Using the spin of an open shell in a 2-RDM bound: 8 electrons in 6 orbitals of Mn(N)H⁺ with its Mn–N bond stretched to 2.55 Å

Mn(N)H⁺, linear at the metal, with its Mn–N bond stretched from 1.56 to 2.55 Å. We keep 8 electrons in 6 localized ROHF/def2-SVP orbitals of the triplet, and freeze the other 24. Filled in the mean field: 1 = dπ(Mn), 2 = σ(Mn–N), 3 = p(N). Half filled: 4 = dδ(Mn), 5 = dδ′(Mn). Empty: 6 = dπ′(Mn).

H = Σ h_pq E_pq + ½ Σ (pq|rs)(E_pq E_rs − δ_qr E_ps), where E_pq = a_p†a_q + b_p†b_q, and a and b annihilate up and down electrons. Our bounds are for this finite model, defined by these rounded integrals, with h_pq = h_qp, (pq|rs) = (qp|rs) = (rs|pq) and all others zero. All energies are in millihartree.
h11 = −4503, h22 = −3298, h33 = −3002, h44 = −4408, h55 = −4523, h66 = −4398, h24 = 156, h25 = −4, h36 = −149, h45 = −3
(11|11) = 887, (11|22) = 331, (11|33) = 214, (11|44) = 786, (11|55) = 825, (11|66) = 789, (22|22) = 480, (22|33) = 471, (22|44) = 321, (22|55) = 321, (22|66) = 333, (33|33) = 649, (33|44) = 214, (33|55) = 209, (33|66) = 223, (44|44) = 829, (44|55) = 826, (44|66) = 772, (55|55) = 903, (55|66) = 795, (66|66) = 824
(12|12) = 5, (14|14) = 36, (15|15) = 35, (16|16) = 33, (23|23) = 25, (24|24) = 19, (25|25) = 5, (26|26) = 5, (34|34) = 1, (36|36) = 16, (45|45) = 19, (46|46) = 28, (56|56) = 33
(11|24) = −63, (11|25) = 2, (11|36) = 63, (11|45) = 1, (22|24) = 25, (22|25) = −1, (22|36) = −18, (33|24) = 43, (33|25) = −1, (33|36) = −58, (44|24) = −72, (44|25) = 2, (44|36) = 61, (44|45) = 1, (55|24) = −70, (55|25) = 2, (55|36) = 64, (55|45) = 1, (66|24) = −69, (66|25) = 2, (66|36) = 66, (66|45) = 1
(12|14) = −6, (12|35) = 1, (12|56) = 4, (13|16) = 3, (14|35) = −2, (14|56) = −16, (15|23) = 1, (15|26) = 2, (15|34) = 2, (15|46) = 13, (16|25) = −6, (16|45) = 4, (23|34) = 4, (23|46) = 1, (24|36) = −13, (25|45) = −4, (34|46) = 3, (35|56) = 3

How cheaply can we narrow the window on the energy E of the lowest triplet, and how much comes from its spin alone? The variational 2-RDM (two-electron reduced density matrix) lower bound, or bootstrap, is a semidefinite program. Its unknowns are the one- and two-body moments (expectation values), and it minimizes ⟨H⟩ under conditions that the true state meets. The moments that it finds, the minimizer, need not be those of any state. They can be taken real, and averaged over spin rotations and the changes of orbitals' signs that leave H unchanged. For an open shell, averaging over rotations makes the program smaller but the bound weaker. We start with the sum rules ⟨N⟩ = 8, ⟨E_pq N⟩ = 8⟨E_pq⟩ and ⟨S²⟩ = 2, and with ⟨O†O⟩ ≥ 0 for every O that removes two electrons (the P condition), adds two (Q) or moves one (G). Our plan from the start is to take the state with Sz = S in place of the average over rotations. In the first step we compare that with some cheap conditions, and then we set a target for the gap. At each later step we try further conditions, going on to larger ones, up to a limit, if none gains much. We shortlist them by their results, and from that list keep the cheapest that meets the target, or else the cheapest that gains at least nine tenths as much as the best.

For orbital 1, say, α1 = a1†a1, β1 = b1†b1, α1′ = 1 − α1, n1 = E11, m1 = 2 − n1, q1 = n1 − 1, S1 is its spin, and z1 and s1 project on zero and single occupation. A configuration lists the number of electrons in each orbital. The upper bound comes from a trial state, here the lowest triplet eigenvector, at −18479.343. Its main configurations, with their weights rounded down, are 122021 82.3%, 122201 11.9%, 222110 5.1%, 112121 0.30%, 121022 0.11%, 022112 0.05%. Numbers are computed in floating point unless they are called proved. Proved bounds are rounded outwards. Unproved energies and gains can be off by 1 in their last digit, as we round them so that they add up. Working uses the printed numbers, an expectation value given without working uses the unrounded moments, and a 0 may be a small number rounded.

Step 1. P, Q and G give −18509.767, which leaves a gap of 30.424. We show a few of the moments, rounded, in units of 10⁻³. We mostly pick ones that differ a lot from the trial state's, or that a test below depends on.
moment | meaning | trial state | minimizer
q4 | excess electrons in dδ(Mn) | −704 | −104
s5 | dδ′(Mn) singly occupied | 52 | 535
q1q4 | excess electrons in dπ(Mn) times excess electrons in dδ(Mn) | 0 | 215
S1·S4 | spin correlation of dπ(Mn) and dδ(Mn) | 0 | 50
S1·S5 | spin correlation of dπ(Mn) and dδ′(Mn) | 0 | 134
S4·S5 | spin correlation of dδ(Mn) and dδ′(Mn) | 13 | −272
E41E65 | electrons from dπ(Mn) to dδ(Mn) and from dδ′(Mn) to dπ′(Mn) | −57 | 253
Against the trial state, the minimizer changes the terms of H that move no electrons by −4.92. Among the others, it saves most on moving two electrons from dπ(Mn) and dδ′(Mn) to dδ(Mn) and dπ′(Mn) (−12.02), then a pair from dδ′(Mn) to dπ′(Mn) (−3.82).

In this step we search separately for inequalities that involve the total spin, and reserve up to two numbered tests for them, even if other kinds of test promise more. To find the other numbered tests, we scan thousands of simple inequalities at the minimizer, and pick a few that it breaks, favouring short ones with a large estimated gain.

(1) While dπ(Mn) holds one electron, the other orbitals have spin ½ or 3/2, to make 1 in all. Then S1·S = ½(S² + S1² − (S − S1)²) is 1 or −½. So S1·S ≤ s1.
⟨S1·S⟩ = ⟨¾ s1 + S1·S2 + S1·S3 + S1·S4 + S1·S5 + S1·S6⟩ = ¾(871) + (−25) + 0 + 50 + 134 + 179 ≈ 991
⟨s1 − S1·S⟩ = 871 − 991 = −120, which is impossible. The trial state gives 2.1.

(2) X = q1 + m2 + q5 − q6 takes integer values, so X² ≥ X.
⟨X⟩ = ⟨q1 + m2 + q5 − q6⟩ = 105 + 49 + 159 − (−110) = 423
⟨X²⟩ = ⟨3 + m2 − s1 + 2 z2 − s5 − s6 + 2 q1m2 + 2 q1q5 − 2 q1q6 + 2 m2q5 − 2 m2q6 − 2 q5q6⟩ = 3000 + 49 − 871 + 2(2) − 535 − 793 + 2(3) + 2(−197) − 2(−144) + 2(2) − 2(40) − 2(235) = 208
⟨½X(X − 1)⟩ = ½(208) − ½(423) = −107.5, which is impossible. The trial state gives 178. Mixing in 107.5/285.5 ≈ 38% of the trial state would repair it, so alone it can close at most that much of the gap.

(3) An orbital that is empty or doubly occupied acts as a spin ½ (Anderson's pseudospin), which adding a pair flips. W = ¼[(n1 − 1)(n4 − 1) − (E14² + E41²)] is a product of the pseudospins of dπ(Mn) and dδ(Mn). It is ¼ or −¾ if neither is singly occupied, and otherwise 0. So W ≤ ¼(1 − s1).
⟨¼(1 − s1) − W⟩ = ⟨¼ − ¼ s1 − ¼ q1q4 + ½ E41²⟩ = 250 − ¼(871) − ¼(215) + ½(−75) = −59, which is impossible. The trial state gives 12.9.

Erdahl's T1 condition is ⟨O†O + OO†⟩ ≥ 0 for any sum O of products of three annihilators. The three-body terms cancel. T2 is like T1, but for products of a creator followed by two annihilators. T2′ extends T2 by letting each of its two squares add its own single annihilators, on any of the same orbitals, to O. Braces limit O to some orbitals. Three sets in braces give the orbitals for each of O's three factors. We can ask that a few orbitals have a positive reduced density matrix, with only the electron numbers and spins that the other orbitals can complete. Its higher moments are new unknowns, shared with any other condition on those orbitals.
A condition's cost is its number of Lagrange multipliers: one for an equation or inequality, and r(r + 1)/2 for each spin block with r rows, which makes 2034 for P, Q and G. Its least eigenvalue is that of its matrix at the current minimizer, in the moments' units, with a row for each distinct product of operators. Its gain is the rise in the bound when we add it and solve again. A density matrix has a row for each allowed state. Higher moments are chosen to make the least eigenvalue as large as possible, even where kept conditions share them.
Instead of averaging over rotations, we can take the member |ψ⟩ of the multiplet with Sz = S. Its up and down moments are then separate unknowns, the sum rules say that N↑ − 5, N↓ − 3 and S₊ = Σ a_p†b_p annihilate it, and each block has one change in Sz instead of one spin.
To search for good orbitals for a type of condition, we estimate the gains of many choices, solve with up to three of the most promising, and list the best. Other candidates may just take the orbitals of a numbered test. In all we solve with 17 conditions, and list 10.
condition | cost | least eigenvalue | gain
(2) alone | 1 | – | 0.509
(1) alone | 1 | – | 0.201
(1) for every choice of orbitals | 6 | – | 0.201
density matrix of {1,4} | 14 | −41 | 0.403
(3) for every choice of orbitals | 30 | – | 0.358
T1 on {1,4,5,6} | 220 | −167 | 6.765
T2 on {1,2,4} | 423 | −83 | 0.941
T2′ on {1,2,4} | 606 | −95 | 0.973
T2 on {1,2,4,5}†{1,4,6}{1,4,6} | 744 | −123 | 3.175
P, Q and G for Sz = S | 5772 | – | 29.975
Taking Sz = S gains most in this table, but we put a low cap on the others' cost. Adding all of T1 instead would gain 11.677 at a cost of 2695. As planned, we take Sz = S from now on, and the gap falls to 0.449. We set a target of 0.1.

Step 2. The unit is now 10⁻⁴.
moment | meaning | trial state | minimizer
s5 | dδ′(Mn) singly occupied | 520 | 1500
q1q4 | excess electrons in dπ(Mn) times excess electrons in dδ(Mn) | 1 | −551
α4 − β4 | spin density of dδ(Mn) | 544 | 1440
α6 − β6 | spin density of dπ′(Mn) | 9459 | 8556
E64E15 | electrons from dδ(Mn) to dπ′(Mn) and from dδ′(Mn) to dπ(Mn) | 1 | −621

The negative eigenvalues of the whole T1 matrix, over spin orbitals, add up to −504 in those units, with most weight on products of the orbitals 145 (10%), 114 (10%), 256 (9%) and 115 (9%). Those of T2 add up to −1756, led by 1†56 (4%), 1†26 (4%), 6†15 (4%) and 1†46 (4%).

(4) X = α1 + β1 + β4 − 1 takes integer values, so X(X − 1) ≥ 0.
⟨½X(X − 1)⟩ = ⟨1 − α1 − β1 − β4 + α1β1 + α1β4 + β1β4⟩ = 10000 − 9861 − 1245 − 1094 + 1192 + 966 + 9 = −33, which is impossible. The trial state gives 7.2.

Spin-resolved P, Q and G count only the part of O|ψ⟩ whose spin equals its Sz = M ≥ 0. With O′ = [S₊, O] and O″ = [S₊, O′], its squared norm is ⟨O†O⟩ − ⟨O′†O′⟩/(2M + 2) + ⟨O″†O″⟩/(2(2M + 2)(2M + 3)).
(5) O = b2†b6† − b3†b4† leads to M = 0, and has O′ = −b3†a4† − a3†b4† + b2†a6† + a2†b6† and O″ = −2 a3†a4† + 2 a2†a6†.
⟨O†O⟩ = ⟨β2′ + β3′ − β2′β6 − β3′β4 − 2 b2†b6†b4b3⟩ = 135 + 16 − 106 − 4 − 2(6) = 29
⟨O′†O′⟩ = ⟨α2′ + β2′ + α3′ + β3′ − β2′α6 − α2′β6 − 2 a2†b6†b2a6 − β3′α4 − α3′β4 − 2 a3†b4†b3a4 + 2 a6†b2†b4a3 − 2 a6†b2†b3a4 − 2 a2†b6†b4a3 + 2 a2†b6†b3a4⟩ = 82 + 135 + 1 + 16 − 130 − 9 − 2(8) − 6 − 0 − 2(0) + 2(0) − 2(3) − 2(−1) + 2(23) = 115
⟨O″†O″⟩ = ⟨4 α2′ + 4 α3′ − 4 α2′α6 − 4 α3′α4 − 8 a2†a6†a4a3⟩ = 4(82) + 4(1) − 4(82) − 4(1) − 8(0) = 0
So the part with that spin has a squared norm proportional to 12⟨O†O⟩ − 6⟨O′†O′⟩ + ⟨O″†O″⟩ = 12(29) − 6(115) + 0 = −342, which is impossible. The trial state gives 43.

We solve with 14 conditions, and list 10.
condition | cost | least eigenvalue | gain
(5) alone | 1 | – | 0.023
density matrix of {1,4} | 21 | – | 0.052
(4) for every choice of orbitals | 30 | – | 0.028
T1 on {1,4,5} | 92 | −34 | 0.048
T2 on {1,2} | 116 | 28 | 0.000
T2 on {1,2,4,5,6}†{1}{1,4} | 450 | −41 | 0.043
T1 on {1,5}{1,5}{1,2,3,4,6} | 526 | −55 | 0.235
spin-resolved P | 906 | 0 | 0.000
spin-resolved Q | 906 | −32 | 0.049
spin-resolved G | 3960 | −50 | 0.089
We keep T1 on {1,5}{1,5}{1,2,3,4,6}, and the gap falls to 0.214.

Step 3. The unit is now 10⁻⁵.
moment | meaning | trial state | minimizer
s4 | dδ(Mn) singly occupied | 5484 | 9921
s6 | dπ′(Mn) singly occupied | 94669 | 90137
α4 − β4 | spin density of dδ(Mn) | 5440 | 9687
α6 − β6 | spin density of dπ′(Mn) | 94593 | 89986
E65² | a pair from dδ′(Mn) to dπ′(Mn) | −2 | −2780

The negative eigenvalues of T1 add up to −1645, led by 115 (12%), 155 (12%), 245 (9%) and 256 (8%). Those of T2 add up to −4385, led by 6†15 (5%), 1†46 (5%), 2†45 (4%) and 1†56 (3%).

(6) O = 3 b3†b4† − 2 b2†b6† leads to M = 0, and has O′ = 3 b3†a4† + 3 a3†b4† − 2 b2†a6† − 2 a2†b6† and O″ = 6 a3†a4† − 4 a2†a6†.
⟨O†O⟩ = ⟨4 β2′ + 9 β3′ − 4 β2′β6 − 9 β3′β4 − 12 b2†b6†b4b3⟩ = 4(669) + 9(154) − 4(395) − 9(33) − 12(61) = 1453
⟨O′†O′⟩ = ⟨4 α2′ + 4 β2′ + 9 α3′ + 9 β3′ − 4 β2′α6 − 4 α2′β6 − 8 a2†b6†b2a6 − 9 β3′α4 − 9 α3′β4 − 18 a3†b4†b3a4 + 12 a6†b2†b4a3 − 12 a6†b2†b3a4 − 12 a2†b6†b4a3 + 12 a2†b6†b3a4⟩ = 4(478) + 4(669) + 9(5) + 9(154) − 4(584) − 4(42) − 8(96) − 9(44) − 9(4) − 18(−1) + 12(0) − 12(53) − 12(1) + 12(171) = 3737
⟨O″†O″⟩ = ⟨16 α2′ + 36 α3′ − 16 α2′α6 − 36 α3′α4 − 48 a2†a6†a4a3⟩ = 16(478) + 36(5) − 16(478) − 36(5) − 48(0) = 0
So the part with that spin has a squared norm proportional to 12⟨O†O⟩ − 6⟨O′†O′⟩ + ⟨O″†O″⟩ = 12(1453) − 6(3737) + 0 = −4986, which is impossible. The trial state gives 2053. So alone it can close at most 4986/7039 ≈ 71% of the gap.

We solve with 22 conditions, and list 12. From a long list like this one we also drop some at random, but never the best of all.
condition | cost | least eigenvalue | gain
(6) alone | 1 | – | 0.003
density matrix of {1,2,4} | 116 | – | 0.010
T2 on {1,2} | 116 | 178 | 0.000
T2′ on {1,2} | 216 | 104 | 0.000
T1 on {4,5}{1,4,6}{1,5,6} | 526 | −187 | 0.045
T1 on {1,4,5,6} | 620 | −187 | 0.046
spin-resolved Q | 906 | −86 | 0.010
spin-resolved P | 906 | 0 | 0.000
T2 on {1,2,4} | 1422 | −3.6 | 0.000
T2 on {1,2,4,6}†{1,4}{5,6} | 2624 | −75 | 0.006
T1 on {1,2,4,5,6} | 2660 | −412 | 0.157
spin-resolved G | 3960 | −230 | 0.039
We keep T1 on {1,2,4,5,6}, and the gap falls to 0.057.

That meets the target. All three spin-resolved conditions, in place of our additions, would leave 0.330. Leaving out each addition in turn would lose 0.000 and 0.157. So T1 on {1,5}{1,5}{1,2,3,4,6}, the costliest that the target can spare, could now be dropped, which would save 526 and leave a gap of 0.057. For comparison, P, Q and G for Sz = S would leave 0.026 with all of T1 at a cost of 8610, or 0.028 with all of T2′ at a cost of 109632.

For the conditions that we kept, the Lagrange multipliers write H as a constant plus terms with nonnegative expectation values (a sum-of-squares certificate, too long to print). Rounding them and the trial state, checking in exact arithmetic and rounding the result outwards proves −18479.401 ≤ E ≤ −18479.343.
Evaluating the certificate in the trial state shows where the remaining gap is, rounded so as to add up: 0.001 in P, 0.009 in Q, 0.025 in G, 0.002 in T1 on {1,5}{1,5}{1,2,3,4,6} and 0.020 in T1 on {1,2,4,5,6}.